Freezing one spin at a time: a lower bound for the trivinylmethyl anion in the Hubbard model

The neutral parent is C₇H₉, with the SMILES [CH2]C=C(C=C)C=C. Its seven carbons, numbered in that order, have one π orbital each, and the six bonds are 1–2–3–4–5, 6–7 and 3–6. The Hamiltonian is H = −t Σ hᵢⱼ + U Σ nᵢ↑nᵢ↓, where hᵢⱼ = Σσ (c†ᵢσ cⱼσ + h.c.) hops along a bond. Here t = 1 and U = 2, so energies are in units of t.

We bound E₀, the lowest energy of this finite lattice model with eight π electrons, from below using only 7×7 matrices.

Bounds are rounded outwards (lower ones down, upper ones up), unless marked “about”. Gaps and percentages come from the printed numbers.

The Hückel levels are ±2, ±1 (twice) and 0, so eight free electrons close a shell below a gap of 1.000. Minimizing the one-body part and the interaction separately gives about −6.00. From above, the best determinant found gives −3.3974 and a Lanczos vector of spin 0 over 1225 determinants gives E₀ ≤ −3.9280, a correlation energy of 0.5306.

Every multiplet has a state with four electrons of each spin. Write H = H↑ + H↓, where H↑ has the up spins' one-body terms and half of the interaction. The down electrons don't move in H↑ (a Falicov–Kimball model), so its minimum is found by freezing them on four atoms, raising those by 1, and filling the lowest four levels. H↓ has the same minimum. There are 35 patterns, in 10 symmetry classes, and all were bounded in interval arithmetic in <0.01 s. A bond is cut if just one of its ends holds a frozen electron.

frozen on | equivalent patterns | bonds cut | moving electrons there | energy ≥
{2, 3, 4, 6} | 1 | 3 | 1.61 | −2.1483
{1, 2, 4, 6} | 3 | 5 | 1.68 | −2.1155
{1, 3, 4, 6} | 3 | 4 | 1.69 | −2.0497
{1, 2, 5, 6} | 6 | 4 | 1.77 | −1.9995
{1, 2, 3, 4} | 6 | 2 | 1.86 | −1.9373
{1, 3, 5, 6} | 3 | 5 | 1.79 | −1.9357
{1, 2, 3, 5} | 6 | 3 | 1.77 | −1.8942
{1, 2, 4, 5} | 3 | 2 | 2.01 | −1.8693
{1, 2, 5, 7} | 3 | 3 | 1.91 | −1.8560
{1, 3, 5, 7} | 1 | 6 | 1.93 | −1.7977

With {2, 3, 4, 6} frozen, the filled levels are −1.199, −0.618 (twice) and 0.286, and the next is 1.618. Before rounding, the filled levels add up to the table's first energy, so E₀ ≥ 2×(−2.1483) = −4.2966. That closes 82% of the distance from −6.00 to the upper bound and leaves 69% of the correlation energy.

Nothing yet makes the frozen and the moving electrons share one density, as the two spins do at Sᶻ = 0 in any multiplet. Adding Σ wᵢ(nᵢ↑ − nᵢ↓) to H↑ and subtracting it from H↓ leaves H unchanged, and keeps the halves mirror images. A moving electron now pays wᵢ and a frozen one −wᵢ. The table gives mean densities per spin and atom for the pattern above, each rounded on its own, and tuned values of w, with w₁ = 0.

equivalent atoms | frozen | moving | trial state | w
1, 5, 7 | 0 | 0.80 | 0.59 | 0
2, 4, 6 | 1 | 0.35 | 0.54 | −0.09
3 | 1 | 0.58 | 0.62 | −0.04

lowest patterns now | bonds cut | filled levels' sum ≥ | Σw over the pattern | energy ≥
{1, 3, 5, 6} | 5 | −2.1223 | −0.13 | −1.9923
{1, 2, 5, 6} | 4 | −2.1666 | −0.18 | −1.9866
{1, 3, 4, 6} | 4 | −2.2037 | −0.22 | −1.9837
{1, 2, 4, 6} | 5 | −2.2478 | −0.27 | −1.9778
{1, 3, 5, 7} | 6 | −2.0069 | −0.04 | −1.9669
{1, 2, 5, 7} | 3 | −2.0523 | −0.09 | −1.9623

So E₀ ≥ 2×(−1.9923) = −3.9846, and the gap shrinks by 85%, to 11% of the correlation energy. For other U and electron numbers N the same steps give:

U | N | a lowest pattern at w = 0 | bonds cut | E₀ ≥ | with tuned w | E₀ ≤ (determinant)
−4 | 8 | {1, 3, 5, 7} | 6 | −20.129 | −19.813 | −18.816
0.5 | 8 | {2, 3, 4, 6} | 3 | −6.975 | −6.889 | −6.845
4 | 8 | {2, 3, 4, 6} | 3 | −1.390 | −0.887 | 0.363
8 | 8 | {2, 3, 4, 6} | 3 | 3.415 | 4.064 | 5.490
16 | 8 | {2, 3, 4, 6} | 3 | 11.939 | 12.615 | 13.888
2 | 6 | {1, 5, 7} | 3 | −6.297 | −5.985 | −5.397
2 | 10 | {1, 2, 3, 4, 5} | 1 | 0.241 | 0.422 | 0.824